Ground-state bootstrap of two planar rotors with cosine coupling

The angles φⱼ have period 2π, and nⱼ = −i ∂/∂φⱼ has no cut-off. H = n₁² + n₂² + V, with
  V = −cos(φ₁ − φ₂) − 6 cos 3φ₁ − 6 cos 3φ₂.
Bound the ground energy E₀ on both sides.

Bounds are rounded outwards (lower ones down, upper ones up). Gaps and growth factors come from the printed numbers, and keep two significant digits.

The ground state is invariant under (φ₁, φ₂) → (−φ₁, −φ₂) and (φ₁, φ₂) → (φ₂, φ₁). For an angle θ, write i[H, θ] = 2κm with [θ, m] = i, and V′ = i[m, V]. The stationarity of m sin tθ is the recursion 2κt⟨m cos tθ m⟩ = ⟨V′ sin tθ⟩ − ½κt³⟨cos tθ⟩. For instance, at t = 1:
  θ = 3φ₁: κ = 9, m = (1/3)n₁, V′ = (sin(φ₁ − φ₂) + 18 sin 3φ₁)/3
    ⟨m cos θ m⟩ = (18 − 27⟨cos 3φ₁⟩ + ⟨cos(2φ₁ + φ₂)⟩ − ⟨cos(4φ₁ − φ₂)⟩ − 18⟨cos 6φ₁⟩)/108
  θ = φ₁ − φ₂: κ = 2, m = 0.5n₁ − 0.5n₂, V′ = sin(φ₁ − φ₂) + 9 sin 3φ₁ − 9 sin 3φ₂
    ⟨m cos θ m⟩ = 0.125 − 0.25⟨cos(φ₁ − φ₂)⟩ + 1.125⟨cos(2φ₁ + φ₂)⟩ + 1.125⟨cos(φ₁ + 2φ₂)⟩ − 0.125⟨cos(2φ₁ − 2φ₂)⟩ − 1.125⟨cos(4φ₁ − φ₂)⟩ − 1.125⟨cos(φ₁ − 4φ₂)⟩

For a real periodic F, H is the local energy ε = (H exp F)/exp F plus a positive form in the operators ∂ⱼ − ∂ⱼF. Take
  F = 0.07 cos(φ₁ − φ₂) + 0.45 cos 3φ₁ + 0.45 cos 3φ₂
  ∂₁F = −0.07 sin(φ₁ − φ₂) − 1.35 sin 3φ₁
  ∂₂F = 0.07 sin(φ₁ − φ₂) − 1.35 sin 3φ₂
  ε = −1.8274 − 0.86 cos(φ₁ − φ₂) − 1.95 cos 3φ₁ − 0.0945 cos(2φ₁ + φ₂) − 0.0945 cos(φ₁ + 2φ₂) − 1.95 cos 3φ₂ + 0.0049 cos(2φ₁ − 2φ₂) + 0.0945 cos(4φ₁ − φ₂) + 0.0945 cos(φ₁ − 4φ₂) + 0.91125 cos 6φ₁ + 0.91125 cos 6φ₂
A sum of squares proves ε ≥ −5.6, so E₀ ≥ −5.6. With more harmonics,
  F = 0.26 cos(φ₁ − φ₂) + 0.49 cos 3φ₁ + 0.05 cos(2φ₁ + φ₂) + 0.05 cos(φ₁ + 2φ₂) + 0.49 cos 3φ₂ − 0.02 cos 6φ₁ − 0.02 cos 6φ₂
  ε = −2.2554 − 0.784 cos(φ₁ − φ₂) − 1.4006 cos 3φ₁ − 0.1452 cos(2φ₁ + φ₂) − 0.1452 cos(φ₁ + 2φ₂) − 1.4006 cos 3φ₂ − 0.0794 cos(2φ₁ − 2φ₂) + 0.3942 cos(4φ₁ − φ₂) + 0.3942 cos(φ₁ − 4φ₂) + 0.36045 cos 6φ₁ + 0.1782 cos(5φ₁ + φ₂) + 0.07975 cos(4φ₁ + 2φ₂) + 0.01 cos(3φ₁ + 3φ₂) + 0.07975 cos(2φ₁ + 4φ₂) + 0.1782 cos(φ₁ + 5φ₂) + 0.36045 cos 6φ₂ + 0.006 cos(5φ₁ − 2φ₂) + 0.006 cos(2φ₁ − 5φ₂) − 0.0312 cos(7φ₁ − φ₂) − 0.0312 cos(φ₁ − 7φ₂) − 0.1764 cos 9φ₁ − 0.012 cos(8φ₁ + φ₂) − 0.006 cos(7φ₁ + 2φ₂) − 0.006 cos(2φ₁ + 7φ₂) − 0.012 cos(φ₁ + 8φ₂) − 0.1764 cos 9φ₂ + 0.0072 cos 12φ₁ + 0.0072 cos 12φ₂
Now ε ≥ −4.72, so E₀ ≥ −4.72.

At level L, an operator O combines products of up to L of V's exponentials, and of up to L − 1 with one nⱼ. Every state has ⟨O†O⟩ ≥ 0, and the ground state is stationary and has ⟨O†[H, O]⟩ ≥ 0 too. The least and greatest ⟨H⟩ that they allow bound E₀, by exactly checked semidefinite duals. The gap is from the lower bound to the best trial energy, relative to the energy gained from V, −E₀ ≈ 3.92.

L | operators | lower, from ⟨O†O⟩ alone | lower | upper | gap | seconds
1 | 9 | −5.52 | −4.94 | none | 0.26 | 0.07
2 | 39 | −4.08 | −3.955 | −0.87 | 0.0085 | 0.3
3 | 105 | −3.9285 | −3.921614 | −2.09 | 1.8×10⁻⁵ | 4

Trial states give E₀ ≤ −3.854 (a product state) and E₀ ≤ −3.921542 (all |nⱼ| ≤ 15). With constraints left out at level 3:

restriction | lower | distance from the best trial energy grows by
only multiples of one term's angle | −4.006 | ×1200
⟨O†[H, O]⟩ ≥ 0 only at level 2, stationarity kept | −3.9253 | ×52
no product of three exponentials | −3.92248 | ×13
no new operator uses 3φ₁ or 3φ₂ | −3.951 | ×410
no new operator uses φ₁ − φ₂ | −3.932 | ×150

The constraints bound other means too. The last two columns are uncertified.

mean of | certified at level 3, with ⟨H⟩ ≤ the trial energy | an optimum of ⟨O†O⟩ ≥ 0 at level 1 | product state
cos(φ₁ − φ₂) | [0.758, 0.769] | 0.84 | 0.81
cos 3φ₁ | [0.5358, 0.5374] | 0.59 | 0.55
n₁² | [1.633, 1.648] | 1.21 | 1.78
n₁n₂ | [−0.0515, −0.0494] | −0.031 | 0 within 10⁻⁴

Second-order perturbation theory gives −4.250, which is provably too low. The harmonic approximation min V + ½Σω, with min V ≈ −13 and ω ≈ 10.39, 10.58, gives −2.515, which is provably too high.